Quantum bond vibrations in a C₁₃H₁₁ skeleton with one five-membered ring and one six-membered ring

In a Su–Schrieffer–Heeger model without Coulomb terms, 13 π electrons in all, each of spin ½, move on 13 carbon atoms, bonded along 1–2–3–4–5–6–7–8–9–10–11–3, 5–10, 6–12–13. The one-electron matrix h has −t on each of the 14 bonds, and each t is the coordinate of its own untruncated oscillator, with the potential (t − 1)²/κ and the quantum ω. In units of an unstrained bond's hopping, κ = 0.4 and ω = 0.1. Enclose the ground energy E, counted from the free oscillators' zero-point energy.

Bounds are rounded outwards (lower ones down, upper ones up), and both terms of a bond's energy are rounded so as to lower it. The tables' gaps come from the printed numbers.

At t = 1, det(x + h) = x¹³ − 14x¹¹ + 72x⁹ − 2x⁸ − 172x⁷ + 12x⁶ + 198x⁵ − 24x⁴ − 101x³ + 18x² + 17x − 4. The occupied Hückel levels are −2.422, −1.839, −1.468, −1.187, −0.843, −0.506, −0.263, the last singly, which before rounding give −16.792. A Lewis structure that doubles 2–3, 4–5, 6–7, 8–9, 10–11, 12–13, at t = 1.4, gives E ≤ −6·2.4 = −14.4.

At any geometry the electrons' energy is at least −tr|X|, with X = h − μ, and tr|X| ≤ tr(A + XA⁻¹X)/2 for every matrix A > 0. That is quadratic in the t's, so H lies above a set of softened harmonic oscillators. For μ = 0 and a diagonal A, each atom adds −A/2. A bond gains −ct², with c the mean of 1/A on its two atoms, and its ground energy is −c/(1 − κc) + (ω/2)(√(1 − κc) − 1).
A = 1.9, as in McClelland's bound, gives E ≥ −13·0.95 − 14(0.6667 + 0.0056) = −21.7622. Better, take A = 1.4 on the two atoms with one bond, 1.8 on the seven atoms with two bonds and 2.2 on the four atoms with three bonds:
two bonds of type 1–2: c = 40/63, 1 − κc = 47/63, energy −0.8511 − 0.0069
two bonds of type 2–2: c = 5/9, 1 − κc = 7/9, energy −0.7143 − 0.006
eight bonds of type 2–3: c = 50/99, 1 − κc = 79/99, energy −0.633 − 0.0054
two bonds of type 3–3: c = 5/11, 1 − κc = 9/11, energy −0.5556 − 0.0048
So E ≥ −(2·1.4 + 7·1.8 + 4·2.2)/2 − 2·0.858 − 2·0.7203 − 8·0.6384 − 2·0.5604 = −21.4846.

From above, relaxing the bonds to t = 1 + κp, with p the bond order, moves the levels to −2.96, −2.27, −1.83, −1.51, −1.10, −0.70, −0.32, at an elastic cost of 2.139. From the unrounded levels, that determinant gives E ≤ −18.919, and mixing in states with one phonon and one electron–hole pair gives E ≤ −18.951 (20 ms). The tables give upper minus lower bound relative to the upper bound's gain over Hückel, here 2.159. The choice A = |X|, with μ at the Fermi level, makes the inequality exact at one geometry, but here μ lies on the half-filled level, so |X| is singular. The first two rows are worked above, and the last bound is a separate certificate with a full matrix A.
A | E ≥ | gap
a number | −21.7622 | 130%
by number of bonds | −21.4846 | 117%
optimized (10 ms) | −19.198 | 11%

The optimized A leaves frequencies of 0.44, 0.53, 0.60, 0.65, 0.70, 0.74, 0.75, 0.81, 0.82, 0.85, 0.86, 0.87, 0.88, 0.90 times ω. Against the determinant it loses 0.279, 36% of that in the potential's minimum and 64% in zero-point energy, while the phonon admixture gains 0.032. Uncertified:
bonds | relaxed t | mean t in the lower bound
1–2 | 1.37 | 1.36
2–3 | 1.15 | 1.15
3–4, 6–7 | 1.23 | 1.23
3–11 | 1.26 | 1.25
4–5 | 1.22 | 1.22
5–6 | 1.22 | 1.21
5–10 | 1.20 | 1.19
6–12 | 1.17 | 1.16
7–8 | 1.28 | 1.27
8–9 | 1.25 | 1.25
9–10 | 1.25 | 1.24
10–11 | 1.19 | 1.20
12–13 | 1.36 | 1.36

one change | range of relaxed t | E ≥, optimized A | E ≤ | gap
ω = 0.03 | as above | −19.059 | −18.929 | 6.1%
ω = 0.3 | as above | −19.510 | −19.006 | 23%
ω = 0.5 | as above | −19.777 | −19.050 | 32%
ω = 1 | as above | −20.364 | −19.137 | 52%
κ = 0.1 | 1.04 to 1.09 | −17.429 | −17.331 | 18%
κ = 0.2 | 1.08 to 1.18 | −18.024 | −17.870 | 14%
κ = 0.3 | 1.11 to 1.28 | −18.612 | −18.411 | 12%
κ = 1.2 | 1.36 to 2.14 | −23.895 | −23.303 | 9.1%
κ = 1.5 | 1.42 to 2.44 | −25.681 | −24.946 | 9.0%